Weighted cluster bounds for the mass-imbalanced Hubbard model on a chain with four-rings and four sites per cell at n = 1/4

Spin-½ electrons move on an infinite one-dimensional lattice with sites A, B, C and D in each cell. Each cell's bonds, with the far end's cell offset in brackets, are of five types:
  α: A–C
  β: A–D
  γ: B–C
  δ: A–A(1)
  ζ: D–D(1)
Coordination numbers are 4 for A, 1 for B, 2 for C, and 3 for D.

  H = Σ_bonds [−t↑ T↑_ij − t↓ T↓_ij] + Σ_sites U d_i,

with T↑_ij = c†_i↑ c_j↑ + h.c., T↓_ij = c†_i↓ c_j↓ + h.c., n_i = n_i↑ + n_i↓ and d_i = n_i↑ n_i↓. Here t↑ = 1, t↓ = 0.4 and U = 8. There are n = 1/4 electrons per site, or 1 per cell, with any magnetization, and e is the ground-state energy per site. How well do clusters of 2 to 8 sites bound e from below?

Bounds are rounded outwards (lower ones down, upper ones up), and levels are rounded down unless marked “about”; a tiny safety margin can shift even round values. Unless stated otherwise, gaps and percentages come from the printed numbers.

Single bonds. Sharing each site's terms equally among its bonds writes H − μ Σ n_i, with μ = −2.8, as a sum of two-site operators h.
  α, 1 per cell (1 = A, 2 = C): h = −T↑_12 − 0.4 T↓_12 + 2 d_1 + 4 d_2 + 0.7 n_1 + 1.4 n_2. With N = 0 to 4 electrons the lowest levels are 0, 1.05 − 0.05√449 ≥ −0.0095, 1.3986, 6.15 − 0.05√1129 ≥ 4.4699 and 10.2.
  β, 1 per cell (1 = A, 2 = D): h = −T↑_12 − 0.4 T↓_12 + 2 d_1 + (8/3) d_2 + 0.7 n_1 + (14/15) n_2. The levels are 0, −0.1902, 0.9536, 287/60 − 0.05√481 ≥ 3.6867 and 119/15.
  γ, 1 per cell (1 = B, 2 = C): h = −T↑_12 − 0.4 T↓_12 + 8 d_1 + 4 d_2 + 2.8 n_1 + 1.4 n_2. The levels are 0, 2.1 − 0.1√149 ≥ 0.8793, 3.7541, 12.3 − 0.1√829 ≥ 9.4207 and 20.4.
  δ, 1 per cell (1 = A, 2 = A): h = −T↑_12 − 0.4 T↓_12 + 2(d_1 + d_2) + 0.7(n_1 + n_2). The levels are 0, −0.3, 2.4 − 0.2√74 ≥ 0.6795, 3.1 and 6.8.
  ζ, 1 per cell (1 = D, 2 = D): h = −T↑_12 − 0.4 T↓_12 + (8/3)(d_1 + d_2) + (14/15)(n_1 + n_2). The levels are 0, −1/15, 19/15, 67/15 and 136/15.
A cell has ⟨Σ n_i⟩ = 1, so e ≥ [−0.0095 − 0.1902 + 0 − 0.3 − 0.0667 − 2.8]/4 = −0.8416.

Upper bounds come from trial states. Uncorrelated sites, filled at random so as to minimize just the on-site terms, have energy 0. A Hartree–Fock state (local spins up to 0.17, a net spin of 0.12 per site) gives e ≤ −0.4909. Matrix-product states of bond dimension 16, 40 and 100 give e ≤ −0.4883, −0.4904 and −0.4908, the last with Sᶻ = 1/2 per cell. A gap is the distance from a lower bound to −0.4909, relative to the energy 0.4909 gained over the uncorrelated sites.

Anderson's clusters. Averaging a ground state over the lattice's symmetries keeps its energy and gives equivalent terms equal means. So if a cluster operator h has the same total coefficient, for each type of term, as one cell of H − μ Σ n_i, then 4e − μ = ⟨h⟩, which is at least the lowest level λ of h over all sectors of particle number and Sᶻ. Each bound has its own best μ, and a cluster's means refer to a mixture of the lowest states of h with the right density. Several clusters (I, II, …) may share h, and then their λ add. In equal sharing, each of them counts once for every symmetric copy that it has per cell. The table gives the lower bound on e when each total is shared equally, and when the shares are optimized. Sites are named by position, so B1 is site B of cell 1.
row | sites | shape | bonds | largest sector | equal weights | optimized | gap | seconds
(a) | A0 B0 C0; A0 D0 A1; A0 D0 D1 | path; path; path | 1α 1γ; 1β 1δ; 1β 1ζ | 9 | −0.8156 | −0.7167 | 46% | 0.2
(b) | A0 B0 C0; A0 D0 D1; A0 C0 A1 | path; path; path | 1α 1γ; 1β 1ζ; 1α 1δ | 9 | −0.7953 | −0.7354 | 50% | 0.1
(c) | A0 D0 A1 D1; A0 B0 C0 D0 | 4-ring; path | 2β 1δ 1ζ; 1α 1β 1γ | 36 | −0.6908 | −0.6546 | 33% | 0.2
(d) | A0 C0 D0 A1 D1; A0 B0 C0 D0 A1 | 4-ring, one dangling site; tree | 1α 2β 1δ 1ζ; 1α 1β 1γ 1δ | 100 | −0.6779 | −0.5999 | 22% | 0.6
(e) | A0 B0 C0 D0 A1; A0 D0 A1 D1 D2 | tree; 4-ring, one dangling site | 1α 1β 1γ 1δ; 2β 1δ 2ζ | 100 | −0.6557 | −0.5915 | 20% | 0.5
(f) | A0 B0 C0 D0 A1 D1 | 4-ring, two dangling sites | 1α 2β 1γ 1δ 1ζ | 400 | −0.6065 | −0.5943 | 21% | 0.5
(g) | A0 B0 C0 D0 A1 C1 D1 | 4-ring, three dangling sites | 2α 2β 1γ 1δ 1ζ | 1225 | −0.6022 | −0.5818 | 19% | 3
(h) | A0 D0 A1 B1 C1 D1 A2 | 4-ring, three dangling sites | 1α 2β 1γ 2δ 1ζ | 1225 | −0.6208 | −0.5665 | 15% | 3
(i) | A0 D0 A1 B1 C1 D1 A2 D2 | two 4-rings, two dangling sites | 1α 3β 1γ 2δ 2ζ | 4900 | −0.5761 | −0.5293 | 7.8% | 17
With equal weights (h) loses to some smaller cluster. Optimized, (h) with 7 sites beats every equal-weight row.

Number the sites as listed, from 1. Row (c) has bonds β 12 34, δ 13, ζ 24 in I and α 13, β 14, γ 23 in II. Its optimized weights, at μ = −1.62, round to
  h on I = −0.27(T↓_12 + T↓_34)/2 − 0.4 T↓_13 − 0.4 T↓_24 − 0.9(T↑_12 + T↑_34)/2 − T↑_13 − T↑_24 + 5.33(d_1 + d_3)/2 + 5.33(d_2 + d_4)/2 + 0.56(n_1 + n_3)/2 + 1.45(n_2 + n_4)/2.
  h on II = −0.4 T↓_13 − 0.13 T↓_14 − 0.4 T↓_23 − T↑_13 − 0.1 T↑_14 − T↑_23 + 2.67 d_1 + 8 d_2 + 8 d_3 + 2.67 d_4 + 1.06 n_1 + 1.62 n_2 + 1.62 n_3 + 0.17 n_4.
With 0, 1, 2, … electrons the lowest levels are about 0.00, −1.000, −0.995, −0.36, 0.78, 3.31, 6.34, 10.01, 14.68 on I; 0.000, 0.001, 0.18, 1.53, 3.82, 6.67, 10.69, 19.59, 30.28 on II. The proved minima give e ≥ [−0.9996 − 0.0001 − 1.62]/4 ≥ −0.6550. A separate certificate, not shown, has less rounded coefficients, and its own minima over all particle numbers give −0.6546.

Row (f) has bonds α 13, β 14 56, γ 23, δ 15, ζ 46. Its optimized weights, at μ = −1.46, round to
  h = −0.4 T↓_13 − 0.2 T↓_14 − 0.2 T↓_56 − 0.4 T↓_23 − 0.4 T↓_15 − 0.4 T↓_46 − T↑_13 − 0.6 T↑_14 − 0.4 T↑_56 − T↑_23 − T↑_15 − T↑_46 + 4 d_1 + 4 d_5 + 8 d_2 + 8 d_3 + 4 d_4 + 4 d_6 + 1.13 n_1 + 0.33 n_5 + 1.46 n_2 + 1.46 n_3 + 0.72 n_4 + 0.74 n_6.
The levels are about 0.00, −0.917, −0.917, −0.49, 0.68, 2.17, 4.50, 8.50, 12.81, 18.11, 24.35, 33.12, 43.68. The proved minimum gives e ≥ [−0.9173 − 1.46]/4 ≥ −0.5944. A separate certificate with less rounded coefficients gives −0.5943.

Row (h) has bonds α 35, β 12 36, γ 45, δ 13 37, ζ 26. In its certificate, at μ = −1.49, h is the sum over rows of the coefficient times the average of the operators.
operators | equal share | mean at equal shares (uncertified) | optimized coefficient, rounded
T↑_ij on β bonds, total −1:
  T↑_12 | 1/2 | 0.45 | −0.27
  T↑_36 | 1/2 | 0.17 | −0.73
T↓_ij on β bonds, total −0.4:
  T↓_12 | 1/2 | 0.00 | −0.09
  T↓_36 | 1/2 | 0.00 | −0.31
T↑_ij on δ bonds, total −1:
  T↑_13 | 1/2 | 0.34 | −0.44
  T↑_37 | 1/2 | 0.55 | −0.56
T↓_ij on δ bonds, total −0.4:
  T↓_13 | 1/2 | 0.00 | −0.11
  T↓_37 | 1/2 | 0.00 | −0.29
d_i on A, total 8:
  d_1 | 1/3 | 0.00 | 2.68
  d_3 | 1/3 | 0.00 | 2.66
  d_7 | 1/3 | 0.00 | 2.66
d_i on D, total 8:
  d_2 | 1/2 | 0.00 | 4
  d_6 | 1/2 | 0.00 | 4
n_i on A, total 1.49:
  n_1 | 1/3 | 0.16 | −0.12
  n_3 | 1/3 | 0.54 | 1.28
  n_7 | 1/3 | 0.16 | 0.33
n_i on D, total 1.49:
  n_2 | 1/2 | 0.48 | 0.76
  n_6 | 1/2 | 0.37 | 0.73
The terms that leave no choice add −T↑_35 − 0.4 T↓_35 − T↑_45 − 0.4 T↓_45 − T↑_26 − 0.4 T↓_26 + 8 d_4 + 8 d_5 + 1.49 n_4 + 1.49 n_5.
The levels are about 0.00, −0.778, −0.778, −0.776, −0.38, 0.80, 2.26, 4.55, 7.11, 10.11, 14.19, 18.66, 24.57, 33.35, 43.92. The proved minimum gives e ≥ [−0.7783 − 1.49]/4 ≥ −0.5671. A separate certificate with less rounded coefficients gives −0.5665. Equal weights let ⟨n_3⟩ exceed ⟨n_7⟩ by 0.38, and the optimum brings both to about 0.30.

Reweighting (h) gains 0.0543, or 42% of its gap at equal weights. By the unrounded bounds of separate runs, reweighting only n_i gives 69% of that gain, only T↑_ij gives 14%, only d_i gives under 1% and only T↓_ij gives under 1%. Reweighting all but n_i gives 14%, all but T↑_ij gives 69%, all but d_i gives over 99% and all but T↓_ij gives over 99%.

The gap 0.0756 of (h) splits among the terms of H by the difference of their uncertified means:
term | coefficient per site | mean in the bound | in the best trial state | part of the gap
T↑_ij on α bonds | −0.25 | 0.440 | 0.496 | −0.014
T↑_ij on β bonds | −0.25 | 0.231 | 0.360 | −0.032
T↑_ij on γ bonds | −0.25 | 0.222 | 0.360 | −0.035
T↑_ij on δ bonds | −0.25 | 0.506 | 0.348 | 0.040
T↑_ij on ζ bonds | −0.25 | 0.867 | 0.400 | 0.117
Nine smaller terms, not listed, make up next to nothing.

Result: −0.5293 ≤ e ≤ −0.4909, a gap of 7.8%. The lower bound comes from row (i), by a separate certificate that is not shown.